Relaxation rate of a birth–death process with mate-limited reproduction

A count n = 0, 1, 2, … rises by one at rate b(n) = 4(n + 1) + 3n²/(n + 1) (stimulated and spontaneous emission + mate-limited reproduction) and falls by one at rate d(n) = 0.02n(n − 1)(n − 2) + 0.5n(n + 5) (three-body loss + recombination with an excess partner). Bound the generator's gap Δ, with no cut-off on n.

Bounds are rounded outwards (lower ones down, upper ones up), and the constant B in Hardy's inequality is rounded up. Percentages come from the printed bounds.

For any observable f, the differences f(n+1) − f(n) decay under a tridiagonal matrix whose row n is −d(n), a(n) = b(n) + d(n+1), −b(n+1). Constants drop out, so its lowest level is Δ. A positive trial vector with successive ratios v(n) gives Chen's Barta-type bound Δ ≥ inf κ(n), κ = a(n) − d(n)/v(n−1) − b(n+1)v(n).
With v = 1, κ = (3n⁴ + 56n³ − 53n² − 506n − 250)/[50(n + 1)(n + 2)], and runs −2.5, −2.5, −1.63, −0.49, 0.82, 159/70, …. Its least value is at n = 0, and gives no bound.

From π(n+1)/π(n) = b(n)/d(n+1), the equilibrium π runs 0.035, 0.047, 0.064, 0.084, 0.104, 0.117, 0.121, 0.114, 0.098, 0.077, 0.055, 0.036, 0.022, 0.013, 0.0065, 0.0032, …, with median 6. Hardy's inequality gives Δ ≥ 1/(4B), where B is the largest product of a tail's probability and the resistance Σ1/(πb) between it and the median. From the unrounded π, the largest on each side are 0.03536 × 11.36 for n ≤ 0 and 0.2150 × 0.5431 for n ≥ 9. So Δ ≥ 1/(4 × 0.402) ≥ 0.621.

To force κ ≥ x, take p(n) = b(n+1)v(n) from the pivots p(n) = a(n) − x − b(n)d(n)/p(n−1). Long values of b, d and a are shown to five digits, but used unrounded:
n | b | d | a | p at x = 2.04, rounded down | at 2.05, up
0 | 4 | 0 | 7 | 4.96 | 4.95
1 | 9.5 | 3 | 16.5 | 8.714 | 8.693
2 | 16 | 7 | 28.12 | 13.22 | 13.19
3 | 22.75 | 12.12 | 41.23 | 18.33 | 18.28
4 | 29.6 | 18.48 | 55.8 | 23.91 | 23.83
5 | 36.5 | 26.2 | 71.9 | 29.86 | 29.72
6 | 304/7 | 35.4 | 3137/35 | 36.1 | 35.86
7 | 50.375 | 46.2 | 109.095 | 42.58 | 42.15
8 | 172/3 | 58.72 | 9781/75 | 49.3 | 48.5
9 | 64.3 | 73.08 | 153.7 | 56.34 | 54.77
10 | 784/11 | 89.4 | 9849/55 | 63.93 | 60.69
11 | 78.25 | 107.8 | 206.65 | 72.66 | 65.61
12 | 1108/13 | 128.4 | 236.55 | 83.89 | 67.71
13 | 1291/14 | 151.32 | 268.89 | 100.5 | 60.77
14 | 99.2 | 176.68 | 303.8 | – | 13.35
15 | 106.1875 | 204.6 | 341.3875 | – | −1288
As p(13) ≥ b(14), continue with v = 1. Then κ(14 + j) − 2.04 ≥ (3j⁴ + 224j³ + 5725j² + 60704j + 226710)/[50(j + 15)(j + 16)] ≥ 0, so Δ ≥ 2.04. The pivot −1288 shows that a finite block has a level at or below 2.05, so Δ ≤ 2.05.

The same two tests, with x optimized:
pivots kept | tail v | Δ ≥ | Δ ≤ | width over the best upper bound | seconds
3 | 1 | none | 3.59 | – | 0.1
6 | 1 | 0.409 | 2.49 | 102% | 0.1
9 | 1 | 1.82 | 2.18 | 18% | 0.1
11 | 1 | 2.003 | 2.090 | 4.3% | 0.1
14 | 1 | 2.0427 | 2.0516 | 0.44% | 0.1
17 | 1 | 2.04547 | 2.04604 | 0.028% | 0.1
20 | 1 | 2.04560 | 2.04563 | 0.0015% | 0.1

So 2.04560 ≤ Δ ≤ 2.04563, a width of 0.0015% of the upper bound. Hardy reaches 30% of that bound. The test function n has ⟨b⟩/Var n ≈ 43.51/10.12, about 2.10 times that bound (uncertified).